Replacing an exponential by a rational function for a Yukawa well in four dimensions

(a) A particle in four dimensions has H = −∇² + V with V = r − 60e^(−r)/r (ħ²/2m = 1). E₀ is its lowest energy with angular momentum ℓ = 1. Enclose E₀ using only rational arithmetic for the lower bound.
(b) As in (a), with ℓ = 2.
(c) As in (a), with ℓ = 3.

Bounds are rounded outwards (lower ones down, upper ones up). Gaps and percentages come from the rounded numbers as printed.

(a) Writing ψ = rYf(r), with Y a spherical harmonic, makes f a radial function in 6 dimensions, with ∇²f = f″ + 5f′/r and weight r⁵.

For real W(r), integrating ‖f′ + Wf‖² by parts gives H = A†A + U, with A = d/dr + W and U = V + div W − W², where div W = W′ + 5W/r (it is enough to treat f that vanish near r = 0). As A†A ≥ 0, E₀ ≥ inf U, and a number lies under U if the difference can be written with no negative term. Cutting the series of e^r makes the well deeper, so V may be replaced by a rational function under it.

With V ≥ r − 60/(r + r²) and W = 2(5r + 6)/(r + 1),
  div W − W² = −2(50r³ + 95r² + 18r − 30)/(r(r + 1)²)
  (r + 1)²(U + 96) = r³ − 2r² + 3r = r(r − 1)² + 2r ≥ 0
so E₀ ≥ −96.

With V ≥ r − 60/(r + r² + r³/2) and W = (59r + 73)/(6(r + 1)),
  div W − W² = −(3481r³ + 6844r² + 1453r − 2190)/(36r(r + 1)²)
  r(r + 1)²(r² + 2r + 2)(U + 275/3) = r⁶ − 37r⁵/36 − 59r⁴/6 + 1213r³/36 + 287r²/9 − 283r/18 + 5/3 = (r − 1/5)²[(r − 3)²(r² + 967r/180 + 125/27) + 11447r²/1350 + 547r/180] + 2272r³/375 + 403r²/5625 ≥ 0
so E₀ ≥ −275/3 > −91.667.

Upper bound. With the true V, f = e^(−ar) has ⟨H⟩ = a² + 3/a − 24a(2a/(2a + 1))⁵, least near a = 11.7. For a = 35/3, E₀ ≤ 1225/9 + 9/35 − 280(70/73)⁵ < −90.635.

So −91.667 ≤ E₀ ≤ −90.635, a gap of 0.75% of the kinetic energy (138). Numerically (uncertified) E₀ ≈ −90.6507. On the same scale the lower bounds −96.000 and −91.667 miss it by 3.9% and 0.74%, and the upper by 0.011%.

(b) Writing ψ = r²Yf(r), with Y a spherical harmonic, makes f a radial function in 8 dimensions, with ∇²f = f″ + 7f′/r and weight r⁷.

For real W(r), integrating ‖f′ + Wf‖² by parts gives H = A†A + U, with A = d/dr + W and U = V + div W − W², where div W = W′ + 7W/r (it is enough to treat f that vanish near r = 0).

With V ≥ r − 60/(r + r²) and W = (5r + 9)/(r + 1),
  div W − W² = −(25r³ + 55r² − 13r − 63)/(r(r + 1)²)
  r(r + 1)²(U + 100/3) = r⁴ + 31r³/3 + 38r²/3 − 41r/3 + 3 = (r − 1/3)²(r² + 11r + 86/5) + (121/45)(r − 7/11)² ≥ 0
so E₀ ≥ −100/3 > −33.334.

With V ≥ r − 60/(r + r² + r³/2) and W = (11r + 18)/(2(r + 1)),
  div W − W² = −(121r³ + 242r² − 68r − 252)/(4r(r + 1)²)
  r(r + 1)²(r² + 2r + 2)(U + 669/25) = r⁶ + 51r⁵/100 − 174r⁴/25 + 1441r³/50 + 464r²/25 − 662r/25 + 6 = (r − 2/5)²[(r − 3)²(r² + 47r/9 + 25/6) + 55r³/36 + 235r²/24] + 14r⁵/25 + 371r⁴/200 ≥ 0
so E₀ ≥ −669/25 = −26.76.

Upper bound. With the true V, f = e^(−ar) has ⟨H⟩ = a² + 4/a − (120a/7)(2a/(2a + 1))⁷, least near a = 7.94. For a = 8, E₀ ≤ 64 + 1/2 − (960/7)(16/17)⁷ < −25.216.

So −26.760 ≤ E₀ ≤ −25.216, a gap of 2.5% of the kinetic energy (62.9). Numerically (uncertified) E₀ ≈ −25.2559. On the same scale the lower bounds −33.334 and −26.760 miss it by 13% and 2.4%, and the upper by 0.063%.

(c) Writing ψ = r³Yf(r), with Y a spherical harmonic, makes f a radial function in 10 dimensions, with ∇²f = f″ + 9f′/r and weight r⁹.

For real W(r), integrating ‖f′ + Wf‖² by parts gives H = A†A + U, with A = d/dr + W and U = V + div W − W², where div W = W′ + 9W/r (it is enough to treat f that vanish near r = 0).

With V ≥ r − 60/(r + r²) and W = (4r + 7)/(r + 1),
  div W − W² = −(16r³ + 20r² − 47r − 63)/(r(r + 1)²)
  r(r + 1)²(U + 11) = r⁴ − 3r³ + 3r² − 2r + 3 = r(r − 2)²(r + 1) + 3(r − 1)² ≥ 0
so E₀ ≥ −11.

With V ≥ r − 60/(r + r² + r³/2) and W = 3(2r + 5)/(2(r + 1)),
  div W − W² = −9(r + 2)(4r² − 15)/(4r(r + 1)²)
  r(r + 1)²(r² + 2r + 2)(U + 14/3) = r⁶ − r⁵/3 − 31r⁴/3 + 221r³/12 + 9r² − 169r/6 + 15 = (r − 1)²[(r − 2)²(r² + 63r/16 + 15/4) + 83r³/48] + 7r²/2 + 13r/12 ≥ 0
so E₀ ≥ −14/3 > −4.67.

Upper bound. With the true V, f = e^(−ar) has ⟨H⟩ = a² + 5/a − (40a/3)(2a/(2a + 1))⁹, least near a = 5.37. For a = 11/2, E₀ ≤ 121/4 + 10/11 − (220/3)(11/12)⁹ < −2.35.

So −4.67 ≤ E₀ ≤ −2.35, a gap of 8.1% of the kinetic energy (28.6). Numerically (uncertified) E₀ ≈ −2.462. On the same scale the lower bounds −11.00 and −4.67 miss it by 30% and 7.7%, and the upper by 0.39%.